Two strictly correlated electrons in a triple dot

In the continuous plane, the density ρ is a sum of normalized Gaussians ∝ exp(−a|r − R|²) with centres R on the z axis: weight 0.5 with a = 1 at z = 0, weight 1 with a = 4 at z = 1.5 and weight 0.5 with a = 4 at z = 4. At distance d the two electrons repel with 1/d. V is the least mean repulsion of any plan, a joint distribution of their positions with density ρ.

Bounds on V are rounded outwards (lower ones down, upper ones up). Percentages come from the printed numbers.

Let s be the distance from the z axis. Each electron has ⟨z⟩ = 1.75, a variance of 2.28 in z, and ⟨s²⟩ = 0.219. The mean d² is at most about 4(2.28 + 0.219), which would need a fixed centre of mass. As 1/d is falling and convex in d², V ≥ 0.316, which misses by 24% of V (in percentages, the best upper bound below stands for V). Independent electrons would repel by 1.19 (uncertified).

Putting them on opposite sides of the axis keeps ρ and maximizes d² = (z − z′)² + (s + s′)², which leaves a transport problem in the half-plane of (z, s). On a mesh, a plan that pairs cells gives an upper bound. A bilinear Kantorovich potential with u(r) + u(r′) ≤ 1/d everywhere gives V ≥ ∫ρu. Both allow for the curvature of 1/d, at most 2/d³, inside the cells, and for the density beyond the mesh.
cells | V ≥ | V ≤ | gap/V | time
18×6 | 0.371 | 0.425 | 13% | 0.3 s
30×10 | 0.4070 | 0.4187 | 2.8% | 0.6 s
48×16 | 0.4136 | 0.4172 | 0.86% | 3 s
72×24 | 0.41527 | 0.41658 | 0.31% | 20 s
108×36 | 0.41579 | 0.41635 | 0.13% | 210 s

Moving the dots, with their shapes fixed (72×24 cells):
centres | V ≥ | V ≤
0, 0.375, 1 | 0.8043 | 0.8082
0, 0.75, 2 | 0.6225 | 0.6250
0, 2.25, 6 | 0.3068 | 0.3077

The rest is uncertified, from the finest mesh. For an electron at a given z, the table has the density per unit length, the mean number to its left, its partner's mean position and distance, u on and off the axis, and half the Hartree potential on the axis, which an independent partner would give. Only the potentials' slopes are comparable.
z | per length | number to the left | partner's z | distance | u, s = 0 | u, s = 0.4 | ½v_H
−1 | 0.10 | 0.04 | 1.6 | 2.7 | −0.051 | −0.056 | 0.54
−0.5 | 0.22 | 0.12 | 1.7 | 2.4 | 0.032 | 0.023 | 0.70
0 | 0.28 | 0.25 | 1.8 | 2.1 | 0.144 | 0.127 | 0.85
0.5 | 0.24 | 0.38 | 2.0 | 1.8 | 0.287 | 0.258 | 1.01
1 | 0.52 | 0.54 | 3.3 | 2.5 | 0.372 | 0.364 | 1.51
1.5 | 1.16 | 0.99 | 3.3 | 2.8 | 0.434 | 0.423 | 2.07
2 | 0.42 | 1.42 | 0.3 | 1.9 | 0.356 | 0.328 | 1.41
2.5 | 0.02 | 1.50 | 0.7 | 2.0 | 0.208 | 0.189 | 0.82
3 | 0.01 | 1.50 | 0.7 | 2.4 | 0.100 | 0.088 | 0.70
3.5 | 0.21 | 1.54 | 0.9 | 2.7 | 0.025 | 0.016 | 0.90
4 | 0.56 | 1.75 | 1.3 | 2.8 | −0.041 | −0.048 | 1.15
4.5 | 0.21 | 1.96 | 1.5 | 3.1 | −0.100 | −0.105 | 0.80

The plan has a correlation coefficient of −0.25 along the axis and −0.74 across it. Its mean d² is 6.443, against the limit of 10.0, and d has mean 2.497 and spread 0.46. With 1.50 electrons below z = 2.75, both lie on one side of it with probability 0.50; the least possible is 0.50, and independence gives 0.63.